3-state Potts model on the bcc lattice, with J₁, J₂, J₃, J₄ and J₆

The infinite bcc lattice consists of the integer points (x, y, z) with all three coordinates even or all odd, with metric R² = x² + y² + z². Each site has one of 3 colours s, and H = Σ J δ(sᵢ, sⱼ), counting each pair once, with couplings labelled by symmetry class.

class | R² | example | pairs per site
1 | 3 | (0,0,0) to (1,1,1) | 4
2 | 4 | (0,0,0) to (2,0,0) | 3
3 | 8 | (0,0,0) to (2,2,0) | 6
4 | 11 | (0,0,0) to (3,1,1) | 12
6 | 16 | (0,0,0) to (4,0,0) | 3

Bound the ground-state energy per site, E₀, for (J₁, J₂, J₃, J₄, J₆) = (−12, 10, −8, 7, −5), (10, 1, 2, 1, 1) and (12, 12, −7, 5, 10).

With spatial averages P = ⟨δ(sᵢ, sⱼ)⟩, the energy per site is E = 4J₁P₁ + 3J₂P₂ + 6J₃P₃ + 12J₄P₄ + 3J₆P₆. An inequality that holds in every state of a small cluster can be averaged over all the cluster's symmetry images. That makes it a linear constraint on these moments in any configuration, periodic or not. Below, a, b, c, … are the values on a cluster's sites, in order, and brackets give the classes of their pairs. Each step adds a constraint that the last optimum violates, and minimizes E again. The steps were picked from a wider search, with the final certificate known.

For (−12, 10, −8, 7, −5), E = −48P₁ + 30P₂ − 48P₃ + 84P₄ − 15P₆. Term by term, E ≥ −111 at the moments (P₁, P₂, P₃, P₄, P₆) = (1, 0, 1, 0, 1).
On the right triangle a (−2,0,0), b (0,2,0), c (1,1,1) [bc in class 1; ab in 3; ac in 4], weights 1, −1, 1 give ⟨Σ N²⟩ = 3 − 2P₁ − 2P₃ + 2P₄ ≥ 1, or L₁ = 1 − P₁ − P₃ + P₄ ≥ 0. Here N is the total weight of the sites of one colour, and 3 integers with a given sum have the least Σ N² when as equal as possible. It was −1 at the last optimum; now linear programming gives E ≥ −63 at (1, 0, 0, 0, 1).
On the triangle a (0,0,0), b (4,0,0), c (1,1,1) [ac in 1; bc in 4; ab in 6], weights −1, 1, 1 give ⟨Σ N²⟩ = 3 − 2P₁ + 2P₄ − 2P₆ ≥ 1, or L₂ = 1 − P₁ + P₄ − P₆ ≥ 0. It was −1, but (0, 0, 1, 0, 1) still reaches −63.
On the tetrahedron a (3,1,−1), b (0,0,0), c (0,2,0), d (3,1,1) [ad, bc in 2; ab, ac, bd, cd in 4], unit weights give ⟨Σ N²⟩ = 4 + 4P₂ + 8P₄ ≥ 4+1+1, or L₃ = −1 + 2P₂ + 4P₄ ≥ 0. It was −1; now E ≥ −54 at (1/4, 0, 1, 1/4, 1).
The certificate is E + 54 = 48L₁ + 9L₃ + 12P₂ + 15(1 − P₆), in which no term is negative. From above, a search of periodic cells suggests colour 1 where x + y + z ≡ 0 mod 4; colour 2 for 3; otherwise colour 3 (4-site cell). Per cell 4 of 16, 0 of 12, 24 of 24, 12 of 48 and 12 of 12 pairs are alike, which matches the optimum, so E₀ = −54.
Relative to the ordering energy (a uniformly random configuration’s energy minus this one’s), 1 + 54 = 55, the gap went 104%, 16%, 16%, 0, and dropping one constraint reopens it to 49% (L₁) or 16% (L₃). For general couplings the multipliers are −6J₃ on L₁, 6J₃ − 4J₁ on L₂, J₁ + 3J₄ on L₃, 3J₂ − 2J₁ − 6J₄ on P₂ and 4J₁ − 6J₃ − 3J₆ on (1 − P₆). Varying J₃ alone, the proof holds for −8 ≤ J₃ ≤ −11/2.

For (10, 1, 2, 1, 1), E = 40P₁ + 3P₂ + 12P₃ + 12P₄ + 3P₆. With L₁ to L₃, E ≥ 3/2 at (0, 1/2, 0, 0, 0).
On the tetrahedron a (−1,1,−1), b (0,0,0), c (2,2,0), d (1,1,1) [ab, bd, cd in 1; ad, bc in 3; ac in 4], unit weights give ⟨Σ N²⟩ = 4 + 6P₁ + 4P₃ + 2P₄ ≥ 4+1+1, or L₄ = −1 + 3P₁ + 2P₃ + P₄ ≥ 0. It was −1; now E ≥ 15/2 at (0, 0, 3/8, 1/4, 0).
On a (1,−1,−1), b (0,0,0), c (4,0,0), d (1,1,1) [ab, bd in 1; ad in 3; ac, cd in 4; bc in 6], unit weights give ⟨Σ N²⟩ = 4 + 4P₁ + 2P₃ + 4P₄ + 2P₆ ≥ 4+1+1, or L₅ = −1 + 2P₁ + P₃ + 2P₄ + P₆ ≥ 0. It was −1/8; now E ≥ 63/8 at (0, 0, 3/8, 1/4, 1/8).
On the tetrahedron a (0,0,0), b (2,0,0), c (1,−1,1), d (1,1,1) [ac, ad, bc, bd in 1; ab, cd in 2], unit weights give ⟨Σ N²⟩ = 4 + 8P₁ + 4P₂ ≥ 4+1+1, or L₆ = −1 + 4P₁ + 2P₂ ≥ 0. It was −1; now E ≥ 9 at (0, 1/2, 1/2, 0, 1/2).
On a (1,1,−1), b (−2,0,0), c (2,0,0), d (0,2,0), e (1,−1,1), f (−1,1,1), g (0,0,2) [ac, ad, bf, ce, df, eg, fg in 1; ae, af, bd, bg, cd, cg, dg, ef in 3; ab, ag, be, cf, de in 4; bc in 6], unit weights give ⟨Σ N²⟩ = 7 + 14P₁ + 16P₃ + 10P₄ + 2P₆ ≥ 9+4+4, or L₇ = −5 + 7P₁ + 8P₃ + 5P₄ + P₆ ≥ 0. It was −1/2; now E ≥ 135/14 at (0, 1/2, 4/7, 0, 3/7).
On a (1,1,−1), b (−2,0,0), c (0,0,0), d (2,0,0), e (0,2,0), f (−1,1,1), g (1,1,1) [ac, ad, ae, bf, cf, cg, dg, ef, eg in 1; ag, bc, cd, ce, fg in 2; af, be, de in 3; ab, bg, df in 4; bd in 6], unit weights give ⟨Σ N²⟩ = 7 + 18P₁ + 10P₂ + 6P₃ + 6P₄ + 2P₆ ≥ 9+4+4, or L₈ = −5 + 9P₁ + 5P₂ + 3P₃ + 3P₄ + P₆ ≥ 0. It was −5/14; now E ≥ 69/7 at (0, 4/7, 4/7, 0, 3/7).
On a (−1,1,−1), b (−2,0,0), c (2,0,0), d (0,2,0), e (1,1,1), with [ab] for δ(a, b), add these lines, whose means follow the arrows:
  2([ab] + [ad] + [ce] + [de]) → 8P₁
  2[ae] + [bd] + [cd] → 4P₃
  2([ac] + [be]) → 4P₄
  [bc] → P₆
Over 3⁵ states the least sum is 3, so L₉ = −3 + 8P₁ + 4P₃ + 4P₄ + P₆ ≥ 0. It was −2/7; now E ≥ 21/2 at (0, 1/2, 1/2, 0, 1).
On a (1,1,−1), b (0,0,0), c (2,0,0), d (0,2,0), e (−1,1,1), f (1,1,1), add:
  2([ab] + [ac] + [ad] + [be] + [bf] + [cf] + [de] + [df]) → 16P₁
  [af] + [bc] + [bd] + [ef] → 4P₂
  [ae] + [cd] → 2P₃
  2[ce] → 2P₄
Over 3⁶ states the least sum is 4, so L₁₀ = −2 + 8P₁ + 2P₂ + P₃ + P₄ ≥ 0. It was −1/2; now E ≥ 87/8 at (0, 5/8, 5/12, 1/3, 0).
On (−2,0,0), (0,0,0), (2,0,0) [ab, bc in 2; ac in 6], weights 1, −1, 1 give ⟨Σ N²⟩ = 3 − 4P₂ + 2P₆ ≥ 1, or L₁₁ = 1 − 2P₂ + P₆ ≥ 0. It was −1/4; now E ≥ 11 at (0, 2/3, 4/9, 2/9, 1/3).
The certificate is E − 11 = (5/2)L₉ + 2L₁₀ + (1/2)L₁₁ + 4P₁. Take colour 1 where 5x − z ≡ 0, 2 mod 12; colour 2 for 8, 10; otherwise colour 3 (6-site cell). Per cell 0 of 24, 12 of 18, 18 of 36, 12 of 72 and 6 of 18 pairs are alike, and the moments are (0, 2/3, 1/2, 1/6, 1/3), so E₀ = 11.
Relative to the ordering energy, 70/3 − 11 = 37/3, the gap went 77%, 28%, 25%, 16%, 11%, 9.3%, 4.1%, 1.0%, 0, and dropping one constraint reopens it to 5.8% (L₉), 4.1% (L₁₀) or 1.0% (L₁₁). The simpler choice of colour 1 where z ≡ 0 mod 3; colour 2 for 1; otherwise colour 3 (3-site cell) has moments (0, 2/3, 1/3, 1/3, 2/3), so the certificate's nonzero terms are L₉ = 1/3 and L₁₁ = 1/3, and it lies (5/2)·(1/3) + (1/2)·(1/3) = 1 above the lower bound.

For (12, 12, −7, 5, 10), E = 48P₁ + 36P₂ − 42P₃ + 60P₄ + 30P₆. With L₁ to L₁₁, E ≥ −24 at (0, 1/2, 1, 0, 0).
On (−2,0,0), (2,0,0), (0,2,0) [ac, bc in 3; ab in 6], weights 1, 1, −1 give ⟨Σ N²⟩ = 3 − 4P₃ + 2P₆ ≥ 1, or L₁₂ = 1 − 2P₃ + P₆ ≥ 0. It was −1; now E ≥ 86/55 at (17/330, 157/330, 103/165, 2/165, 41/165).
On the tetrahedron a (0,0,0), b (4,0,0), c (1,−1,1), d (1,1,1) [ac, ad in 1; cd in 2; bc, bd in 4; ab in 6], unit weights give ⟨Σ N²⟩ = 4 + 4P₁ + 2P₂ + 4P₄ + 2P₆ ≥ 4+1+1, or L₁₃ = −1 + 2P₁ + P₂ + 2P₄ + P₆ ≥ 0. It was −49/330; now E ≥ 18/7 at (1/28, 1/2, 5/7, 0, 3/7).
On a (0,0,0), b (2,0,0), c (0,2,0), d (−1,1,1), e (3,1,1), add:
  2([ad] + [be] + [cd]) → 6P₁
  [ab] + [ac] → 2P₂
  [bc] → P₃
  2([ae] + [bd] + [ce]) → 6P₄
  2[de] → 2P₆
Over 3⁵ states the least sum is 3, so L₁₄ = −3 + 6P₁ + 2P₂ + P₃ + 6P₄ + 2P₆ ≥ 0. It was −3/14; now E ≥ 48/17 at (1/17, 13/34, 12/17, 1/17, 7/17).
On a (1,1,−1), b (0,0,0), c (2,0,0), d (0,2,0), e (1,1,1), add:
  2([ab] + [ac] + [ad] + [be] + [ce] + [de]) → 12P₁
  2[ae] + [bc] + [bd] → 4P₂
  [cd] → P₃
Over 3⁵ states the least sum is 3, so L₁₅ = −3 + 12P₁ + 4P₂ + P₃ ≥ 0. It was −1/17; now E ≥ 50/17 at (5/102, 43/102, 37/51, 2/51, 23/51).
On a (1,1,−1), b (0,0,0), c (2,0,0), d (0,2,0), e (2,2,0), f (1,1,1), g (1,1,3), add:
  2([ab] + [ac] + [ad] + [ae] + [bf] + [cf] + [df] + [ef]) → 16P₁
  2([af] + [fg]) + [bc] + [bd] + [ce] + [de] → 8P₂
  2([bg] + [cg] + [dg] + [eg]) → 8P₄
  2[ag] → 2P₆
Over 3⁷ states the least sum is 6, so L₁₆ = −3 + 8P₁ + 4P₂ + 4P₄ + P₆ ≥ 0. It was −16/51; now E ≥ 30/7 at (1/14, 1/2, 5/7, 0, 3/7).
On the sites of L₁₆, add:
  3([ab] + [ac] + [ad] + [ae]) + [bf] + [cf] + [df] + [ef] → 16P₁
  [af] + [bc] + [bd] + [ce] + [de] + [fg] → 6P₂
  [be] + [cd] → 2P₃
  3([bg] + [cg] + [dg] + [eg]) → 12P₄
  3[ag] → 3P₆
Over 3⁷ states the least sum is 7, so L₁₇ = −7 + 16P₁ + 6P₂ + 2P₃ + 12P₄ + 3P₆ ≥ 0. It was −1/7; now E ≥ 9/2 at (1/16, 1/2, 3/4, 0, 1/2).
The certificate is E − 9/2 = (15/2)L₃ + (45/2)L₁₂ + 3L₁₆ + (3/2)L₁₇. Take colour 1 where x + y + z ≡ 0, 2 mod 6; colour 2 for 3, 4; otherwise colour 3 (6-site cell). Per cell 3 of 24, 6 of 18, 24 of 36, 6 of 72 and 6 of 18 pairs are alike, and the moments are (1/8, 1/3, 2/3, 1/12, 1/3), so 9/2 ≤ E₀ ≤ 5. The gap, (3/2)·(1/3) = 1/2, comes from L₁₇ = 1/3. The search did not close it.
Relative to the ordering energy, 44 − 5 = 39, the gap went 74%, 8.8%, 6.2%, 5.6%, 5.3%, 1.8%, 1.3%, and dropping one constraint widens it to 18% (L₃), 51% (L₁₂), 3.2% (L₁₆) or 1.8% (L₁₇). The simpler choice of colour 1 where x + y + z ≡ 0 mod 4; colour 2 for 2; otherwise colour 3 (4-site cell) has moments (0, 1/2, 1, 0, 1), so the certificate's nonzero term is L₁₇ = 1, and it lies (3/2)·1 = 3/2 above the lower bound.

The searches whose results were kept took 1 s.